Ground state of a quantum tree with eleven Dirichlet ends

The wires are AB, AD, BC, BE, DG, EF, GH, GI, GJ, HK, JL, AO, DO, EO, HO, IO, IO, JO, KO, KO, LO, LO of length 1. On each, the Hamiltonian is −d²/dx². At an end marked O, ψ = 0. At the vertices A to L, ψ is continuous and its outgoing slopes add up to zero. Bound the lowest level λ₁.

Bounds are rounded outwards (lower ones down, upper ones up), and the tabulated energies are rounded up. Gaps come from the printed bounds.

The total length is 22, and cutting BC or EF would isolate a part from O, so rearrangement onto an interval with one free end gives λ₁ ≥ π²/1936 ≥ 0.00509.

The torsion function w solves −w″ = 1. Its vertex values, named after the vertices, obey Σ(own − neighbour's)/ℓ = Σℓ/2, summed over a vertex's wires, of lengths ℓ:

6A − 2B − 2D = 3
−2A + 6B − 2C − 2E = 3
−2B + 2C = 1
−2A + 6D − 2G = 3
−2B + 6E − 2F = 3
−2E + 2F = 1
−D + 4G − H − I − J = 2
−2G + 6H − 2K = 3
−2G + 6I = 3
−2G + 6J − 2L = 3
−2H + 6K = 3
−2J + 6L = 3

So (A, B, C, D, E, F, G, H, I, J, K, L) = (426, 648, 739, 357, 506, 597, 372, 276, 215, 276, 183, 183)/182.

wire | ℓ | w, with x from the first end | maximum | ∫w | ∫w²
AB | 1 | 213/91 + 313x/182 − x²/2 | 3.560 at B | 3.0339 | 9.33
AD | 1 | 213/91 + 11x/91 − x²/2 | 2.348 at x = 11/91 | 2.2344 | 5.01
BC | 1 | 324/91 + x − x²/2 | 4.0604 at C | 3.8938 | 15.18
BE | 1 | 324/91 − 51x/182 − x²/2 | 3.560 at B | 3.2537 | 10.64
DG | 1 | 51/26 + 53x/91 − x²/2 | 2.131 at x = 53/91 | 2.0861 | 4.35
EF | 1 | 253/91 + x − x²/2 | 3.280 at F | 3.1136 | 9.72
GH | 1 | 186/91 − 5x/182 − x²/2 | 2.044 at G | 1.8636 | 3.50
GI | 1 | 186/91 − 33x/91 − x²/2 | 2.044 at G | 1.6960 | 2.94
GJ | 1 | 186/91 − 5x/182 − x²/2 | 2.044 at G | 1.8636 | 3.50
HK | 1 | 138/91 − x/91 − x²/2 | 1.516 at H | 1.3443 | 1.83
JL | 1 | 138/91 − x/91 − x²/2 | 1.516 at J | 1.3443 | 1.83
AO | 1 | 213/91 − 335x/182 − x²/2 | 2.341 at A | 1.2537 | 2.03
DO | 1 | 51/26 − 19x/13 − x²/2 | 51/26 at D | 1.0641 | 1.45
EO | 1 | 253/91 − 415x/182 − x²/2 | 2.780 at E | 1.4734 | 2.82
HO | 1 | 138/91 − 185x/182 − x²/2 | 1.516 at H | 0.8416 | 0.90
IO | 1 | 215/182 − 62x/91 − x²/2 | 1.181 at I | 0.6740 | 0.57
IO | 1 | 215/182 − 62x/91 − x²/2 | 1.181 at I | 0.6740 | 0.57
JO | 1 | 138/91 − 185x/182 − x²/2 | 1.516 at J | 0.8416 | 0.90
KO | 1 | 183/182 − 46x/91 − x²/2 | 1.005 at K | 0.5861 | 0.43
KO | 1 | 183/182 − 46x/91 − x²/2 | 1.005 at K | 0.5861 | 0.43
LO | 1 | 183/182 − 46x/91 − x²/2 | 1.005 at L | 0.5861 | 0.43
LO | 1 | 183/182 − 46x/91 − x²/2 | 1.005 at L | 0.5861 | 0.43

For a positive function, the least value of −w″/w is a lower bound (Barta), so λ₁ ≥ 1/max w ≥ 0.2462. As a trial state, w gives λ₁ ≤ ∫w/∫w² ≈ 34.89/78.79, at most 0.4429.

Grounding one more vertex (ψ = 0 there) gives a lowest level of at most λ₂. The new torsion function peaks at 5/2 for A, 1.872 for B, 2.322 for C, 7/2 for D, 2.343 for E, 3.210 for F, 23/6 for G, 4.002 for H, 4.015 for I, 4.002 for J, 4.046 for K and 4.046 for L. With B grounded it has A = 60/61, C = 1/2, D = 177/122, E = 1, F = 3/2, G = 114/61, H = 177/122, I = 137/122, J = 177/122, K = 60/61, L = 60/61 and peaks on DG, on GH and on GJ, so Barta gives λ₂ ≥ 0.534.

With more digits, the energy of w is 34.894/78.787 ≈ 0.44289, and its variance is 22/78.787 − 0.44289² ≈ 0.08308. Temple's bound is 0.44289 − 0.08308/(0.534 − 0.44289), which leaves nothing. Each further step solves −v″ = w and replaces w by v. The table gives its energy and variance, and Temple's bound both with λ₂ ≥ 0.534 and with λ₂ ≥ 0.754, which an exact count of levels proves.

step | upper | variance | lower, with 0.534 | with 0.754 | smaller gap/upper | time so far
1 | 0.4429 | 0.08308 | no bound | 0.1758 | 60% | <1 ms
2 | 0.37141 | 0.00839 | 0.3198 | 0.3494 | 5.9% | 3 ms
3 | 0.35545 | 0.00182 | 0.3452 | 0.3508 | 1.3% | 7 ms
4 | 0.35192 | 0.000395 | 0.34975 | 0.35093 | 0.28% | 10 ms

With the bound on λ₂ at 2.14 times the last energy, this converges slowly. On a wire of length ℓ, a solution of energy k² is fixed by its end values, which allows an exact count. The number of levels below k² is Σ⌊kℓ/π⌋ plus the number of negative Gaussian pivots of the vertex matrix with diagonal Σ cot kℓ and off-diagonals −1/sin kℓ.

Here every kℓ is below π, so only the pivots count.

k | pivots, A to L | count
0.5924 | 4.46, 3.74, 0.628, 3.41, 2.23, 0.048, 2.44, 3.14, 2.59, 1.25, 1.89, 0.079 | 0
0.5925 | 4.46, 3.74, 0.627, 3.41, 2.23, 0.047, 2.39, 3.11, 2.54, 1.08, 1.49, −1.87 | 1

The count alone gives 0.35093 ≤ λ₁ ≤ 0.35106.